Bazley's bounds for two particles in a two-dimensional trap, with softened dipolar repulsion

Two particles in ℝ² have H = ½(p₁² + p₂² + r₁² + r₂²) + V in oscillator units, with V = 3/(8 + r³) at distance r. E is the second level with relative angular momentum 0 (as for bosons) and an unexcited centre of mass.

Bounds are rounded outwards (lower ones down, upper ones up). Gaps come from the printed numbers.

Write the state as f(r) times the free exp(−r²/4). On f, H = 2 + K + V, and means ⟨…⟩ have the weight r exp(−r²/2). Here Krᵏ = k rᵏ − k² rᵏ⁻², so Kr² = −4 + 2r² and Kr⁴ = −16r² + 4r⁴. ⟨Krᵏ⟩ = 0 and ⟨r⟩ = μ = √(π/2) ≈ 1.253314 give ⟨r²⟩ = 2, ⟨r³⟩ = 3μ, ⟨r⁴⟩ = 8, ⟨r⁵⟩ = 15μ, ⟨r⁶⟩ = 48, ⟨r⁷⟩ = 105μ, ⟨r⁸⟩ = 384, ⟨r⁹⟩ = 945μ and ⟨r¹¹⟩ = 10395μ.

K has eigenfunctions f₀ = 1, f₁ = 1 − (1/2)r² and f₂ = 1 − r² + (1/8)r⁴, at 0, 2 and 4, and ⟨f₁²⟩ = ⟨1 − r² + (1/4)r⁴⟩ = 1 − 2 + 2 = 1 and ⟨f₂²⟩ = ⟨1 − 2r² + (5/4)r⁴ − (1/4)r⁶ + (1/64)r⁸⟩ = 1 − 4 + 10 − 12 + 6 = 1. If P projects on the first n, Schwarz's inequality gives Bazley's V ≥ P(PV⁻¹P)⁻¹P. K plus this smaller operator is an n × n matrix with all other levels untouched, so its levels are lower bounds. V⁻¹ = (8 + r³)/3 needs
⟨f₀|8 + r³|f₀⟩ = ⟨8 + r³⟩ = 8 + 3μ
⟨f₀|8 + r³|f₁⟩ = ⟨8 − 4r² + r³ − (1/2)r⁵⟩ = 8 − 8 + 3μ − (15/2)μ = −(9/2)μ
⟨f₁|8 + r³|f₁⟩ = ⟨8 − 8r² + r³ + 2r⁴ − r⁵ + (1/4)r⁷⟩ = 8 + (57/4)μ
⟨f₀|8 + r³|f₂⟩ = ⟨8 − 8r² + r³ + r⁴ − r⁵ + (1/8)r⁷⟩ = (9/8)μ
⟨f₁|8 + r³|f₂⟩ = ⟨8 − 12r² + r³ + 5r⁴ − (3/2)r⁵ − (1/2)r⁶ + (5/8)r⁷ − (1/16)r⁹⟩ = −(207/16)μ
⟨f₂|8 + r³|f₂⟩ = ⟨8 − 16r² + r³ + 10r⁴ − 2r⁵ − 2r⁶ + (5/4)r⁷ + (1/8)r⁸ − (1/4)r⁹ + (1/64)r¹¹⟩ = 8 + (1947/64)μ.
Normalized, V⁻¹ ≈ [[3.920, −1.880, 0.4700], [−1.880, 8.620, −5.405], [0.4700, −5.405, 15.38]], which is inverted before rounding.
For n = 2, inverting and adding K gives [[0.2849, 0.0621], [0.0621, 2.1296]], with second eigenvalue 1.20725 + √(0.92235² + 0.0621²) ≈ 2.132 < 4, so E − 2 ≥ 2.131.
For n = 3, inverting and adding K gives [[0.2883, 0.0736, 0.0171], [0.0736, 2.1676, 0.0567], [0.0171, 0.0567, 4.0844]], with second eigenvalue 2.169 < 6, so E − 2 ≥ 2.168.

Rayleigh–Ritz in the same functions gives upper bounds. Here are the bounds on E − 2, with gaps relative to V's shift of this level, about 0.178.
n | lower | upper | gap
2 | 2.131 | 2.182 | 29%
3 | 2.1687 | 2.1783 | 5.4%
4 | 2.1764 | 2.1781 | 0.96%
8 | 2.177996 | 2.178038 | 0.024%
16 | 2.1780360 | 2.1780372 | 0.00067%
32 | 2.1780371485 | 2.1780371560 | 4.2×10⁻⁶%
Inner projections and Rayleigh–Ritz on 16 powers of r, odd ones included (0.13 s), give 2.1780371536 ≤ E − 2 ≤ 2.1780371560. Altogether 4.1780371536 ≤ E ≤ 4.1780371560.